Free energy of a spin-3/2 Heisenberg cluster of five sites

Quantum spins a, b, c, d, e of size 3/2 have H = ΣJ S·S′ = a·d + a·e + b·d + b·e + c·d + c·e − 2 d·e. With ħ and Boltzmann's constant 1, bound F = −T ln Z at T = 4.

Bounds are rounded outwards (lower ones down, upper ones up), and the gaps between them come from the printed numbers.

There are 4⁵ = 1024 states. With X = S(S + 1) = 15/4, the means mₙ of Hⁿ over them are m₁ = 0, m₂ = ΣJ²XX′/3 = (6×(15/4)² + 4×(15/4)²)/3 = 375/8 and, with three triangles, ade, bde and cde, m₃ = (2/3)ΣΠ(JX) − ΣJ³XX′/6 = (2/3)(−3×3375/32) − (−225/8)/6 = −825/4. Exact integer traces give the next ones as 193245/32, −264975/4, 169873575/128, −662336535/32.

Adding angular momenta, d·(a + b + c) ≥ −33/4, e·(a + b + c) ≥ −33/4 and −2 d·e ≥ −9/2, so H ≥ −21. Likewise d·(a + b + c) ≤ 27/4, e·(a + b + c) ≤ 27/4 and −2 d·e ≤ 15/2, so H ≤ 21.

Z/1024 is the mean over the spectrum of φ(x) = exp(−(1/4)x), whose derivatives alternate in sign. A Gauss, Radau or Lobatto rule replaces the spectrum by a few weighted nodes with the same first K moments. It fixes none, one or both of those two ends as nodes, and the others are the roots of an orthogonal polynomial. By Hermite's remainder it overestimates Z if it has a node at −21, and otherwise underestimates it.
K = 2: Radau gives (125/1301) φ(−21) + 0.9039 φ(125/56) ≈ 18.31 + 0.52, so F ≥ −39.468.
   Radau gives 0.9039 φ(−125/56) + (125/1301) φ(21) ≈ 1.579 + 0.001, so F ≤ −29.555.
K = 3: Lobatto gives 0.06401 φ(−21) + 0.8943 φ(550/1051) + 0.04173 φ(21) ≈ 12.198 + 0.785 + 0.0002, so F ≥ −37.981.
   Gauss, from the roots of 40x² + 176x − 1875, gives 0.34704 φ(−9.3913) + 0.6530 φ(4.991) ≈ 3.6310 + 0.1875, so F ≤ −33.085.
K = 4: Radau, from the roots of 8940x² + 388x − 332125, gives 0.024134 φ(−21) + 0.44462 φ(−6.117) + 0.53125 φ(6.073) ≈ 4.599 + 2.052 + 0.116, so F ≥ −35.375.
   Radau, from the roots of 9980x² + 70876x − 407625, gives 0.27010 φ(−10.862) + 0.7189 φ(3.760) + 0.01098 φ(21) ≈ 4.082 + 0.281 + 6×10⁻⁵, so F ≤ −33.618.
K = 5: Lobatto, from the roots of x² + 2.229x − 38.29, gives 0.018864 φ(−21) + 0.3774 φ(−7.402) + 0.5996 φ(5.173) + 0.004154 φ(21) ≈ 3.595 + 2.401 + 0.165 + 2×10⁻⁵, so F ≥ −34.999.
   Gauss, from the roots of x³ + 10.2260x² − 83.8355x − 273.095, gives 0.10792 φ(−14.671) + 0.48719 φ(−2.6306) + 0.4049 φ(7.076) ≈ 4.227 + 0.940 + 0.069, so F ≤ −34.348.
K = 6: Radau, from the roots of x³ + 3.9318x² − 84.109x − 39.260, gives 0.0105531 φ(−21) + 0.18429 φ(−11.156) + 0.480064 φ(−0.45811) + 0.325094 φ(7.6821) ≈ 2.011 + 2.997 + 0.538 + 0.048, so F ≥ −34.613.
   Radau, from the roots of x³ + 13.048x² − 63.792x − 388.37, gives 0.083867 φ(−15.545) + 0.44434 φ(−3.904) + 0.47051 φ(6.400) + 0.0012810 φ(21) ≈ 4.087 + 1.179 + 0.095 + 7×10⁻⁶, so F ≤ −34.442.

Twenty traces took 0.5 s. Gaps are relative to −T ln 1024 − F, which is 6.82 at the last row's midpoint, and K = 11 is skipped.
K | F ≥ | F ≤ | gap
6 | −34.613 | −34.442 | 2.5%
7 | −34.578 | −34.532 | 0.67%
8 | −34.551 | −34.540 | 0.16%
9 | −34.5489 | −34.5468 | 0.031%
10 | −34.54776 | −34.54736 | 0.0059%
12 | −34.547652 | −34.547641 | 0.00016%
13 | −34.5476499 | −34.5476486 | 1.9×10⁻⁵%
For the lower bound at K = 6, the bond-by-bond floor −27 gives −34.764.

The susceptibility has χT = tr M²e^(−H/T)/Z, with M = ΣSᶻ. The same rules bound that trace, on the spectrum weighted by M², and it is divided by the opposite bound on Z. The mean of M² over all states is ΣX/3 = 25/4, that of M²H is (2/9)ΣJXX′ = 25/2, and higher powers of H give 8125/32, 6485/16, 2972875/128, −506105/8. With K = 12:
T | F ≥ | F ≤ | χT ≥ | χT ≤
16 | −112.493 | −112.492 | 5.399 | 5.400
8 | −58.809 | −58.808 | 4.479 | 4.480
4 | −34.548 | −34.547 | 2.974 | 2.975
2 | −25.424 | −25.419 | 1.81 | 1.83
1 | −22.60 | −22.48 | 1.16 | 1.62